The lowest ¹P° level of Li⁺, with all forces screened at κ = 0.3

Two electrons move in continuous space around a fixed nucleus of charge 3. In atomic units,
H = p₁²/2 + p₂²/2 − 3exp(−0.3r₁)/r₁ − 3exp(−0.3r₂)/r₂ + exp(−0.3r₁₂)/r₁₂.
The ¹P° sector has L = 1, odd parity and symmetry in the positions of 1 and 2. Its continuum starts at E∞, the screened 1s energy of Li²⁺. Enclose its lowest level E₁, relative to the binding energy B₁ = E∞ − E₁, taking the bound on E₂ from a homotopy.

Bounds and the final range are rounded outwards (lower ends down, upper ends up), but Ritz values along the path to the nearest. Gaps, shortfalls and margins come from the printed numbers, unless stated otherwise.

The start. Dropping exp(−0.3r₁₂)/r₁₂ leaves H(0), two electrons in −3exp(−0.3r)/r. Counting nodes in interval arithmetic gives −3.6635223 ≤ E∞ ≤ −3.6635222. Every other orbital lies above −0.45, and twice that exceeds E∞, so below E∞ one electron stays in 1s. Screening raises a level by between 0 and 0.9:
orbital | Coulomb | screened ≥ | Coulomb + 0.9
2p | −1.1250000 | −0.4188108 | −0.2250000
3p | −0.5000000 | −0.0143072 | 0.4000000
There is no 4p level below −0.003.
Adding E∞, the lowest ¹P° levels of H(0) are at least −4.08234 (1s2p), −3.67783 (1s3p) and −3.66653 (all the rest).

The homotopy. H(t) = H(0) + t exp(−0.3r₁₂)/r₁₂ increases with t, so a lower bound on a level holds for all later t. Each step picks a t at which level j is still under the known bound ρ on level j + 1, and bounds level j by Temple's inequality, Eⱼ ≥ ⟨H⟩ − σ²/(ρ − ⟨H⟩), for a function of 120 terms with variance σ². It starts from H(0)'s level 3, and rounds each bound down:
t | known | ⟨H(t)⟩ | σ² | new
0.185 | E₃ ≥ −3.66653 | −3.668074 | 1.87e-6 | E₂ ≥ −3.66929
So the index falls from 3 to 2.

The lowest Ritz values along the path, in the homotopy's space of 120 terms, with – for those above E∞:
t | E₁ | E₂
0 | −4.08233 | −3.67782
0.25 | −3.97099 | −3.66563
0.5 | −3.87796 | –
0.75 | −3.80229 | –
1 | −3.74306 | –

Temple and Lehmann. Take the bound on E₂ as ρ = −3.66929. No level lies between E₁ and ρ, so (H − E₁)(H + 3.66929) ≥ 0. Any ψ with ⟨H⟩ < −3.66929 and variance σ² then gives E₁ ≥ ⟨H⟩ − σ²/(−3.66929 − ⟨H⟩). Temple's bound uses the lowest Rayleigh–Ritz function, and Lehmann's the function that maximizes the right-hand side, among
ψ = [w₂P(Ω) + w₁P(Ω − 2)] exp(−3r₁ − 1.3r₂) + w₂P(Ω − 2) exp(−4.5r₁ − 4.5r₂) + (1 ↔ 2),
where wⱼ = xⱼ + iyⱼ, and each P(n) is any polynomial of degree n in r₁, r₂, r₁₂ (absent for n < 0). The table gives the Ritz upper bound, that function's variance, the two lower bounds, and the gap from Lehmann to Ritz.
Ω | terms | Ritz | σ² | Temple | Lehmann | gap/B₁ | seconds
0 | 1 | −3.635 | 0.211 | – | – | – | 0.02
1 | 4 | −3.722 | 0.0392 | −4.47 | −4.40 | 8.5 | 0.05
2 | 12 | −3.738 | 0.0161 | −3.98 | −3.816 | 0.98 | 0.1
3 | 28 | −3.742 | 0.00437 | −3.803 | −3.753 | 0.14 | 0.3
4 | 55 | −3.7428 | 0.00124 | −3.760 | −3.7446 | 0.023 | 0.7
5 | 96 | −3.74302 | 2.97e-4 | −3.7471 | −3.74326 | 0.0030 | 1
6 | 154 | −3.743059 | 7.25e-5 | −3.74405 | −3.743095 | 4.5e-4 | 3
Up to Ω = 0 the Ritz value exceeds −3.66929, so no lower bound is given. At Ω = 2, by the unrounded values, Lehmann gives up about 0.0017 in ⟨H⟩ to cut σ² from 0.0161 to 0.00532. Interval arithmetic certifies −3.743095 ≤ E₁ ≤ −3.743059, and the upper bound gives the scale B₁ ≈ 0.07954.

A certificate of 8 terms:
ψ = (1 + 0.28r₂ + 0.34r₁₂ − 0.15r₁r₂ + 0.16r₁r₁₂ − 0.11r₁₂² + 0.064r₂³ + 0.017r₂r₁₂²) w₂ exp(−3r₁ − 1.3r₂) + (1 ↔ 2)
has ⟨H⟩ ≈ −3.7412 and σ² ≈ 0.00326. Subtracting 0.00326/0.07191 gives E₁ ≥ −3.787, which is 0.55 B₁ short of the upper bound. Refitting without each term in turn, with unrounded coefficients, multiplies the shortfall by 11, 1.9, 3.4, 1.9, 2.0, 2.1, 5.9, 1.4.

What mattered for E₁. With the space at Ω = 5 restricted in one way at a time, the unrounded bounds lie this far from the unrounded Ritz value at Ω = 6, in units of B₁:
restriction | terms | Ritz above | Lehmann below
full space | 96 | 3.9e-4 | 0.0024
without exp(−4.5r₁ − 4.5r₂) | 76 | 8.3e-4 | 0.015
no r₁₂ in P | 41 | 0.022 | 2.5
even powers of r₁₂ in P | 60 | 0.0038 | 1.4
P linear in r₁₂ | 68 | 9.2e-4 | 0.21
P quadratic in r₁₂ | 84 | 4.1e-4 | 0.014
only the factor w₂ | 76 | 4.5e-4 | 0.0029

What the starting level buys:
start at t = 0 | steps in t | E₂ ≥ | margin over E₁'s upper bound, in B₁
E₂ ≥ −3.67783 | none | −3.67783 | 0.82
E₃ ≥ −3.66653 | 0.185 | −3.66929 | 0.93

What follows. One unit of energy is about 27.211 eV, and the approximate values come from the lower ends. The last 2 columns show how far each lower bound falls short of the best upper one, divided by that level's scale.
k | Bₖ | ≈ Bₖ in eV | H(0) | Lehmann
1 | 0.079536 to 0.079573 | 2.16 | 4.3 | 4.5e-4
Any second ¹P° level is bound by at most 0.0058.